Degenerate orbitals and ferromagnetism on a graph of nine sites and 18 bonds

N electrons have the one-particle Hamiltonian T for each spin, and a repulsion U > 0 on every site. Find the lowest eigenvalue E₀ and all ground states for
  (a) T = (2c₁†c₂ + 2c₁†c₃ + c₁†c₄ + 2c₁†c₅ + 4c₂†c₃ + 2c₂†c₄ + 2c₂†c₆ + c₃†c₇ + c₃†c₈ + 2c₄†c₅ + 4c₄†c₆ + 2c₅†c₇ + 2c₅†c₉ + 2c₆†c₈ + c₆†c₉ + c₇†c₈ + c₇†c₉ + 2c₈†c₉ + h.c.) − 3c₁†c₁ + 3c₅†c₅ − 3c₇†c₇ − 3c₉†c₉; N = 3
  (b) T = (c₁†c₂ + c₁†c₃ + c₁†c₄ + c₁†c₅ + c₂†c₃ + c₂†c₄ + c₂†c₆ + c₃†c₇ + c₃†c₈ + c₄†c₅ + c₄†c₆ + c₅†c₇ + c₅†c₉ + c₆†c₈ + c₆†c₉ + c₇†c₈ + c₇†c₉ + c₈†c₉ + h.c.); N = 3
  (c) T = (−c₁†c₂ + 2c₁†c₃ + c₁†c₄ − c₁†c₅ − 2c₂†c₃ + 2c₂†c₄ + 2c₂†c₆ − c₃†c₇ + c₃†c₈ − c₄†c₅ + c₄†c₆ + c₅†c₇ + c₅†c₉ + c₆†c₈ + c₆†c₉ − c₇†c₈ + c₇†c₉ + c₈†c₉ + h.c.) + 3c₂†c₂ + 3c₃†c₃; N = 3
  (d) T = (c₁†c₂ − c₁†c₃ − c₁†c₄ + c₁†c₅ − c₂†c₃ + c₂†c₄ − c₂†c₆ + c₃†c₇ + c₃†c₈ − c₄†c₅ − c₄†c₆ + c₅†c₇ − c₅†c₉ + c₆†c₈ + c₆†c₉ + c₇†c₈ − c₇†c₉ + c₈†c₉ + h.c.); N = 3

(a) With b = c₁ + 2c₂ + 2c₃, c₁ + c₄ + 2c₅, c₂ + 2c₄ + 2c₆, c₃ + c₇ + c₈, 2c₅ + c₇ + c₉, c₆ + 2c₈ + c₉, Σ b†b has T's hoppings and the diagonal (2, 5, 5, 5, 8, 5, 2, 5, 2). So T = Σ b†b − 5Σ c†c, and as the squares and the repulsion are nonnegative, E₀ ≥ −5N = −15. Equality requires that no site is doubly occupied, and that all electrons are in orbitals that every b annihilates. These are spanned by
  φ₁ = (12, 4, −10, −2, −5, 0, 10, 0, 0)
  φ₂ = (−6, 8, −5, 6, 0, −10, 0, 5, 0)
  φ₃ = (0, 0, 0, 2, −1, −2, 0, 0, 2)
Filling each with spin up reaches the bound. Sites 7, 8 and 9 belong to one orbital each, so in a ground state each orbital has just one electron. Where two orbitals overlap, avoiding double occupancy then makes their spins symmetric (Mielke and Tasaki). Some of the overlaps link φ₁ and φ₂ at site 1; φ₁ and φ₃ at site 4, so the ground states are one multiplet of spin 3/2, at E₀ = −15.

(b) With b = c₁ + c₂ + c₃, c₁ + c₄ + c₅, c₂ + c₄ + c₆, c₃ + c₇ + c₈, c₅ + c₇ + c₉, c₆ + c₈ + c₉, Σ b†b has T's hoppings and the diagonal (2, 2, 2, 2, 2, 2, 2, 2, 2). So T = Σ b†b − 2Σ c†c, and E₀ ≥ −2N = −6. The null orbitals are
  φ₁ = (1, 0, −1, 0, −1, 0, 1, 0, 0)
  φ₂ = (0, 1, −1, 0, 0, −1, 0, 1, 0)
  φ₃ = (0, 0, 0, 1, −1, −1, 0, 0, 1)
Sites 7, 8 and 9 belong to one orbital each. Some of the overlaps link φ₁ and φ₂ at site 3; φ₁ and φ₃ at site 5, so the ground states are one multiplet of spin 3/2, at E₀ = −6.

(c) With b = c₁ − c₂ + 2c₃, c₁ + c₄ − c₅, 2c₂ + c₄ + c₆, c₃ − c₇ + c₈, c₅ + c₇ + c₉, c₆ + c₈ + c₉, Σ b†b has T's hoppings and the diagonal (2, 5, 5, 2, 2, 2, 2, 2, 2). So T = Σ b†b − 2Σ c†c, and E₀ ≥ −2N = −6. The null orbitals are
  φ₁ = (−3, −1, 1, 2, −1, 0, 1, 0, 0)
  φ₂ = (5, 3, −1, −5, 0, −1, 0, 1, 0)
  φ₃ = (2, 2, 0, −3, −1, −1, 0, 0, 1)
Sites 7, 8 and 9 belong to one orbital each. Some of the overlaps link φ₁ and φ₂ at site 1; φ₁ and φ₃ at site 1, so the ground states are one multiplet of spin 3/2, at E₀ = −6.

(d) With b = c₁ + c₂ − c₃, c₁ − c₄ + c₅, c₂ + c₄ − c₆, c₃ + c₇ + c₈, c₅ + c₇ − c₉, c₆ + c₈ + c₉, Σ b†b has T's hoppings and the diagonal (2, 2, 2, 2, 2, 2, 2, 2, 2). So T = Σ b†b − 2Σ c†c, and E₀ ≥ −2N = −6. The null orbitals are
  φ₁ = (1, −1, 0, 1, 0, 0, 0, 0, 0)
  φ₂ = (0, −1, −1, 0, 0, −1, 0, 1, 0)
  φ₃ = (0, −1, −1, 0, 0, −1, 1, 0, 1)
Sites 4, 8 and 9 belong to one orbital each. Some of the overlaps link φ₁ and φ₂ at site 2; φ₁ and φ₃ at site 2, so the ground states are one multiplet of spin 3/2, at E₀ = −6.